Choosing moments to bound the energy of a seven-site cluster with 10 bonds in the Hubbard model

The seven sites have one orbital each, and the 10 bonds are 1–2–…–7, 1–5, 4–6, 4–7 and 5–7. The Hamiltonian is H = −t Σ hᵢⱼ + U Σ nᵢ↑nᵢ↓, where hᵢⱼ = Σσ (c†ᵢσ cⱼσ + h.c.) hops along a bond. Here t = 1 and U = 8, so energies are in units of t.

E₀ is the lowest energy of this finite lattice model with eight electrons. Which of 11 families of constraints raise a lower bound on it most?

Bounds are rounded outwards (lower ones down, upper ones up). Unless stated otherwise, gaps and percentages come from the printed numbers.

The one-electron levels are −3.203, −1.367, −0.618, 0.754, 1, 1.618 and 1.817, so eight free electrons close a shell below a gap of 0.246, at a total of −8.87. With the interaction, the best determinant found, with Sᶻ = 1, gives E₀ ≤ 3.9837, and a Lanczos vector of spin 1 over 1225 determinants gives E₀ ≤ 3.3892. Their difference, 0.5945, serves as the correlation energy.

A ground state makes the matrix ⟨A†B⟩ positive semidefinite for A, B in any list of operators, and has ⟨A†(Σnᵢ − 8)⟩ = 0, so the least ⟨H⟩ under these conditions is a lower bound. The first list has 1, cᵢσ, nᵢ, nᵢ↑nᵢ↓, cᵢ↑cᵢ↓, the spins Sᵢ and their adjoints. Averaging over spin rotations and the four permutations of the sites that preserve H leaves 75 unknown moments, and the bound is −0.7994. No state has the optimal moments found. They make site 6 empty, single and double with probabilities p₀ = 0.000, p₁ = 1.000 and p₂ = 0.000, for which Cauchy–Schwarz limits √(⟨h₄₆⟩² + ⟨h₅₆⟩² + ⟨h₆₇⟩²) to √(8p₁)(√p₀ + √p₂) = 0.00, yet they have √(0.327² + 0.327² + 1.527²) = 1.60.

At site 6 the equations of motion are
  [c₆↑, H] = −c₄↑ − c₅↑ − c₇↑ + 8n₆↓c₆↑,
  [n₆↓c₆↑, H] = 8n₆↓c₆↑ − (n₆↓c₄↑ − S⁻₆c₄↓ + c†₄↓c₆↑c₆↓) − (n₆↓c₅↑ − S⁻₆c₅↓ + c†₅↓c₆↑c₆↓) − (n₆↓c₇↑ − S⁻₆c₇↓ + c†₇↓c₆↑c₆↓).
They suggest some of these 11 candidates, each taken together with adjoints, spin-rotated images and i ↔ j:
- Hubbard operators: nᵢ↓cᵢ↑ on the 7 sites
- hops: Σσ c†ᵢσ cⱼσ on the 10 bonds
- triplet pairs: cᵢ↑cⱼ↑ on the 10 bonds
- spin-dressed electrons: Sᶻᵢcⱼ↑ + S⁻ᵢcⱼ↓ on the 10 bonds
- charge-dressed electrons: nᵢcⱼ↑ on the 10 bonds
- exchange operators: Sᵢ·Sⱼ on the 10 bonds
- assisted hops: Σσ (nᵢ,−σ − ½)c†ᵢσ cⱼσ on the 10 bonds
- distant spin dressings: Sᶻᵢcₖ↑ + S⁻ᵢcₖ↓ on the 9 pairs i, k two bonds apart
- distant hops: c†ᵢσ cₖσ′ on the 9 pairs i, k two bonds apart
- two-site density matrices: ρ ⪰ 0 on the 10 bonds
- three-site density matrices: ρ ⪰ 0 on the 13 connected triples

Each round tries every candidate left. The table gives the share of the remaining gap that it closes, and the best is kept. A row ends when its family is kept. We stop after six rounds. Figures for sets whose bounds aren't printed use unrounded values.

candidate | round 1 | round 2 | round 3 | round 4 | round 5 | round 6
Hubbard operators | 68% | 62%
hops | 31% | 18% | 0.1% | 0.1% | 0.5% | 1%
triplet pairs | 0% | 25% | 3% | 0% | 0% | 0%
spin-dressed electrons | 0% | 43% | 38%
charge-dressed electrons | 29% | 11% | 6% | 12% | 14%
exchange operators | 0% | 9% | 9% | 0% | 0.2% | 0.3%
assisted hops | 55% | 24% | 6% | 7% | 6% | 5%
distant spin dressings | 0% | 0% | 9% | 13%
distant hops | 1% | 0.1% | <0.1% | <0.1% | 0.2% | 1%
two-site density matrices | 49% | 0% | 0% | 0% | 0% | 0%
three-site density matrices | 78%

round | added | moments | largest block | seconds for the kept set | E₀ ≥ | gap/correlation energy
1 | three-site density matrices | 429 | 8 | 0.3 | 2.4537 | 157%
2 | Hubbard operators | 432 | 8 | 0.3 | 3.0297 | 60%
3 | spin-dressed electrons | 489 | 16 | 0.3 | 3.1649 | 38%
4 | distant spin dressings | 632 | 23 | 0.6 | 3.1942 | 33%
5 | charge-dressed electrons | 789 | 31 | 0.9 | 3.2221 | 28%
6 | assisted hops | 877 | 31 | 0.7 | 3.2305 | 27%

The spin-dressed electrons work together with the three-site density matrices: they raise the bound by under 0.001 in round 1, but by 0.404 in round 2. Once the three-site density matrices are in, the gain from Hubbard operators falls from 2.861 to 0.5760. Leaving one family out of the final set multiplies its gap by 1.50 (three-site density matrices), 1.65 (Hubbard operators), 1.78 (spin-dressed electrons), 1.18 (distant spin dressings), 1.15 (charge-dressed electrons) and 1.05 (assisted hops).

Here are some uncertified moments of the optima found, beside the symmetry-averaged trial state's.

moment | round 1 | round 2 | round 6 | trial state
⟨n₁⟩ | 1.151 | 1.140 | 1.108 | 1.094
⟨n₂⟩ | 1.173 | 1.099 | 1.084 | 1.070
⟨n₄⟩ | 1.136 | 1.176 | 1.181 | 1.188
⟨n₆⟩ | 1.126 | 1.134 | 1.169 | 1.182
⟨n₁↑n₁↓⟩ | 0.188 | 0.172 | 0.140 | 0.126
⟨n₂↑n₂↓⟩ | 0.203 | 0.131 | 0.117 | 0.103
⟨n₄↑n₄↓⟩ | 0.174 | 0.212 | 0.214 | 0.222
⟨n₆↑n₆↓⟩ | 0.142 | 0.144 | 0.173 | 0.185
⟨h₁₂⟩ | 0.899 | 0.806 | 0.781 | 0.747
⟨h₁₅⟩ | 0.992 | 0.929 | 0.870 | 0.834
⟨h₄₅⟩ | 0.579 | 0.544 | 0.568 | 0.605
⟨h₄₆⟩ | 0.592 | 0.507 | 0.478 | 0.459
⟨h₆₇⟩ | 0.510 | 0.419 | 0.370 | 0.364
⟨S₁·S₂⟩ | −0.308 | −0.322 | −0.341 | −0.356
⟨S₁·S₅⟩ | −0.378 | −0.340 | −0.334 | −0.323
⟨S₄·S₅⟩ | −0.100 | −0.026 | −0.016 | −0.022
⟨S₄·S₆⟩ | −0.106 | −0.088 | 0.023 | 0.057

The mean occupations per one-electron orbital, each rounded on its own, are:

level | round 1 | round 2 | round 6 | trial state
−3.203 | 1.971 | 1.866 | 1.878 | 1.879
−1.367 | 1.693 | 1.776 | 1.696 | 1.647
−0.618 | 1.784 | 1.671 | 1.613 | 1.585
0.754 | 1.280 | 1.002 | 0.980 | 0.998
1.000 | 0.871 | 0.925 | 0.983 | 1.000
1.618 | 0.383 | 0.428 | 0.447 | 0.455
1.817 | 0.019 | 0.333 | 0.403 | 0.437

With the multipliers checked in interval arithmetic, the families kept give 3.2305 ≤ E₀ ≤ 3.3892. For other values of U, here is the bracket with the first list and Hubbard operators, and the share of it that one more family closes.

U | −8 | −2 | 1 | 2 | 4 | 16
E₀ ≤ | −34.778 | −14.260 | −6.695 | −4.865 | −1.732 | 12.101
E₀ ≥ | −35.654 | −14.695 | −6.961 | −5.396 | −2.657 | 10.562
hops | 0% | 0% | 0% | 0% | 0% | 0%
triplet pairs | 0% | 0% | 0% | 0% | 0% | 0%
spin-dressed electrons | 28% | 40% | 74% | 72% | 70% | 72%
charge-dressed electrons | 64% | 53% | 26% | 24% | 26% | 54%
exchange operators | 0% | 0% | 0% | 0% | 0% | 0%
assisted hops | 30% | 14% | 17% | 18% | 26% | 68%
distant spin dressings | 1% | 7% | 15% | 11% | 11% | 13%
distant hops | 0% | 0% | 0% | 0% | 0% | 0%
two-site density matrices | 25% | 16% | 20% | 19% | 30% | 70%
three-site density matrices | 67% | 45% | 48% | 51% | 60% | 85%